A particle in a floor plan of twelve rectangles

A B C ·
D E · ·
F G H ·
I J K L

The columns are 3, 3, 1 and 2 wide, and the rows, from the top, 3, 2, 2 and 2 high. Bound the lowest eigenvalue λ of the continuum −∇² in the lettered region, with ψ = 0 on its walls. Then bound the probabilities of some well-occupied rectangles.

Bounds, including those on probabilities, are rounded outwards (lower ones down, upper ones up). Gaps and the probabilities' ranges come from the printed bounds.

Enlarging the region lowers λ, so the enclosing 9×9 box gives λ ≥ π²(1/81 + 1/81) ≥ 0.2436. Rounding it into a disc of the same area 65 also lowers it (Faber–Krahn), so λ ≥ 2.4048²π/65 ≥ 0.2795. Along a wall-to-wall chord of length ℓ, the kinetic energy is at least π²/ℓ² per unit probability. Summed over the axis-parallel chords through a point, 1/ℓ² is 1/81 + 1/81 = 2/81 in I and J; 1/81 + 1/49 = 130/3969 in A, B, F and G; 1/81 + 1/36 = 13/324 in D and E; 1/81 + 1/16 = 97/1296 in K; 1/49 + 1/16 = 65/784 in H; 1/49 + 1/9 = 58/441 in C; and no less in L. So λ ≥ 2π²/81 ≥ 0.2436.

The inscribed 6×9 rectangle ABDEFGIJ gives λ ≤ 13π²/324 ≤ 0.3961. A better trial state mixes the normalized ground states of three rectangles, each extended by zero: u₁ on ABDEFGIJ (6×9, level 0.3961), u₂ on FGHIJK (7×4, level 0.8183) and u₃ on ABC (7×3, level 1.299). Where they overlap, (∫uᵢuⱼ, ∫∇uᵢ·∇uⱼ) is (0.502, 0.163) for u₁u₂; (0.345, 0.112) for u₁u₃. These are rounded to the safe side, and ψ = 20u₁ + 2u₂ + u₃ has ∫ψ² ≥ 458.96 and ∫|∇ψ|² ≤ 180.5322, so λ ≤ 0.3934.

Hersch's method gives each shared edge its own number p, and adds p∫ψ² over that edge to the energy on one side and −p∫ψ² on the other, which changes nothing in total. Each rectangle then separates into intervals with these Robin coefficients at their ends (∞ at walls), and λ is at least the lowest rectangle's level. The table gives each interval's two coefficients and its ground state, with rounded constants and coordinates measured within the rectangle, and adds up the exact levels, each rounded down.

rectangle | x ends: ground state | y ends: ground state | level ≥
A | (∞, −0.03): sin(0.504x) | (−0.22, ∞): sin(0.325(3−y)) | 0.253 + 0.105 = 0.358
B | (0.03, 1.23): sin(0.434(3−x) + 0.34) | (−0.14, ∞): sin(0.415(3−y)) | 0.188 + 0.172 = 0.360
C | (−1.23, ∞): sinh(0.850(1−x)) | (∞, ∞): sin(πy/3) | −0.723 + 1.096 = 0.373
D | (∞, −0.06): sin(0.482x) | (0.05, 0.22): cos(0.351y − 0.14) | 0.232 + 0.123 = 0.355
E | (0.06, ∞): sin(0.559(3−x)) | (−0.03, 0.14): cos(0.217y + 0.14) | 0.312 + 0.047 = 0.359
F | (∞, −0.06): sin(0.482x) | (0.4, −0.05): cos(0.353y − 0.85) | 0.232 + 0.124 = 0.356
G | (0.06, 1.13): sin(0.444(3−x) + 0.37) | (0.36, 0.03): cos(0.402y − 0.73) | 0.196 + 0.161 = 0.357
H | (−1.13, ∞): sinh(0.633(1−x)) | (0.17, ∞): sin(0.881(2−y)) | −0.401 + 0.775 = 0.374
I | (∞, −0.08): sin(0.467x) | (∞, −0.4): sin(0.380y) | 0.218 + 0.144 = 0.362
J | (0.08, 0.63): sin(0.401(3−x) + 0.57) | (∞, −0.36): sin(0.446y) | 0.160 + 0.198 = 0.358
K | (−0.63, 1.46): sinh(0.265(1−x) + 0.18) | (∞, −0.17): sin(0.659y) | −0.071 + 0.434 = 0.363
L | (−1.46, ∞): sinh(1.45(2−x)) | (∞, ∞): sin(πy/2) | −2.107 + 2.467 = 0.360

Hence λ ≥ 0.355, set by D. Subdividing tightens this. Each row below uses the optimal p on its grid for the lower bound, and Rayleigh–Ritz with piecewise biquadratic functions for the upper one. Graded parts grow as 1:3:5:… from both ends.

parts per side | numbers p | functions | lower | upper | gap/upper | time
1 | 15 | 31 | 0.358 | 0.374 | 4.3% | 7 ms
2 equal | 78 | 157 | 0.3634 | 0.3705 | 1.9% | 20 ms
4 equal | 348 | 697 | 0.3664 | 0.3698 | 0.92% | 30 ms
8 equal | 1464 | 2929 | 0.3679 | 0.3696 | 0.46% | 0.1 s
8 graded | 1464 | 2929 | 0.36864 | 0.36937 | 0.20% | 0.2 s
16 graded | 6000 | 12001 | 0.36913 | 0.36935 | 0.060% | 0.5 s

The certificate's 0.355 closes 84% of the gap between Faber–Krahn's 0.2795 and the upper bound 0.36935.

Add a potential ±v where the ground state has probability P. As a trial state it gives λ(±v) ≤ λ ± vP, so with λ ≤ 0.36935, Hersch's lower bounds on λ(+v) and λ(−v) confine P.

place | v | λ(+v) ≥ | λ(−v) ≥ | proved range of P | best trial state
E | 0.05 | 0.37890 | 0.35856 | 19.1% to 21.6% | 20.3%
G | 0.05 | 0.37842 | 0.35877 | 18.1% to 21.2% | 19.6%
D | 0.05 | 0.37777 | 0.35970 | 16.8% to 19.3% | 18.1%
F | 0.05 | 0.37620 | 0.36125 | 13.7% to 16.2% | 15.0%